An electron in a layer with a magnetic field and a Robin wall: local-energy bounds

In effective atomic units, H = −½ d²/dz² + 0.125z² acts in the 1D continuum region 0 < z < 4, with ∂ψ/∂z = ψ at z = 0 and ψ = 0 at z = 4. A magnetic field B = 0.5 lies in the plane of the walls, and the momentum along them centres its parabola at z = 0. Bound E, the second level, from both sides.

Bounds, including intermediate ones, are rounded outwards (lower ones down, upper ones up). Gaps and shortfalls come from the printed numbers.

Since 0.125z² ≥ 0, and the second level without it is at least 0.8958, E ≥ 0.8958.

Put z = 4x and write ψ = f(x). On 0 < x < 1,
  Hf = [−f″ + 64x² f]/32.
The boundary conditions are f′(0) = 4f(0) and f(1) = 0. Any such f with one simple node and a bounded local energy e = Hf/f is the second eigenfunction of H − e, with eigenvalue 0, so E lies between the extremes of e. The node is put at x = 1/3. For e to stay finite, f needs f″(1) = 0 and f″(1/3) = 0.

The simplest choice is f = 23 + 92x − 762x² + 896x³ − 141x⁴ − 108x⁵ = (1 − x)(1 − 3x)(23 + 184x − 95x² − 36x³). Then e = (381 + 180x + 368x² + 2944x³ − 1520x⁴ − 576x⁵)/(184 + 1472x − 760x² − 288x³), which is least near x = 0.28 and greatest at x = 1, so 0.97 ≤ E ≤ 1777/608.

Degree 6 allows:
  f = (1 − x)(1 − 3x)(5 + 40x + 37x² − 148x³ + 78x⁴) = 5 + 20x − 108x² − 176x³ + 781x⁴ − 756x⁵ + 234x⁶,
  f′ = 20 − 216x − 528x² + 3124x³ − 3780x⁴ + 1404x⁵,
  f″ = −216 − 1056x + 9372x² − 15120x³ + 7020x⁴,
  32·Hf = 216 + 1056x − 9052x² + 16400x³ − 13932x⁴ − 11264x⁵ + 49984x⁶ − 48384x⁷ + 14976x⁸,
  e = (54 + 480x − 505x² + 640x³ + 592x⁴ − 2368x⁵ + 1248x⁶)/(40 + 320x + 296x² − 1184x³ + 624x⁴).
Expand both polynomials in x^j(1 − x)^(6 − j):
j | numerator | denominator | ratio
0 | 54 | 40 | 1.350
1 | 804 | 560 | 1.436
2 | 2705 | 2496 | 1.084
3 | 4500 | 4000 | 1.125
4 | 5092 | 2648 | 1.923
5 | 1440 | 720 | 2.000
6 | 141 | 96 | 1.469
The denominators are positive, so f has no other zero and e is a weighted mean of the ratios. Rows 2 and 5, rounded outwards, prove 1.083 ≤ E ≤ 2.000. Subdivision sharpens that to 1.246 ≤ E ≤ 1.763, with e least near x = 0.26.

The next level is Δ ≈ 1.33 higher. Polynomials that share a numerical solution's node, near x = 0.3086, are fitted to flatten e about its energy. Checked exactly, they give:
degree | lower | upper | gap/Δ | seconds
7 | 1.34 | 1.58 | 0.18 | 0.01
9 | 1.471 | 1.488 | 0.013 | 0.02
11 | 1.4794 | 1.4809 | 0.0011 | 0.03
13 | 1.48011 | 1.48024 | 9.8e-5 | 0.03
16 | 1.4801754 | 1.4801767 | 9.8e-7 | 0.06

At E ≈ 1.480 the eigenfunction's series begins 1 + 4x − 23.7x² − 31.6x³ + 98.8x⁴ + 87.6x⁵, and f/5 begins 1 + 4x − 21.6x² − 35.2x³ + 156x⁴ − 151x⁵. The printed f of degree 6 has ⟨z⟩ ≈ 1.895, against 1.841 for the eigenfunction (both uncertified). Its bounds are 0.39 Δ apart, while its mean energy is only 0.0062 Δ above E (from unrounded values). With the node held at 1/3, the fit of degree 16 gives only 1.24 ≤ E ≤ 1.60, a gap of 0.27 Δ. The comparison bound falls short of the best upper bound by 0.44 Δ (potential's minimum).

Local-energy bounds on the same level as the outer wall moves:
outer wall's z | lower | upper
2.8 | 2.0176 | 2.0177
3.6 | 1.5658 | 1.5659
4 | 1.4801 | 1.4802
5.2 | 1.4209 | 1.4210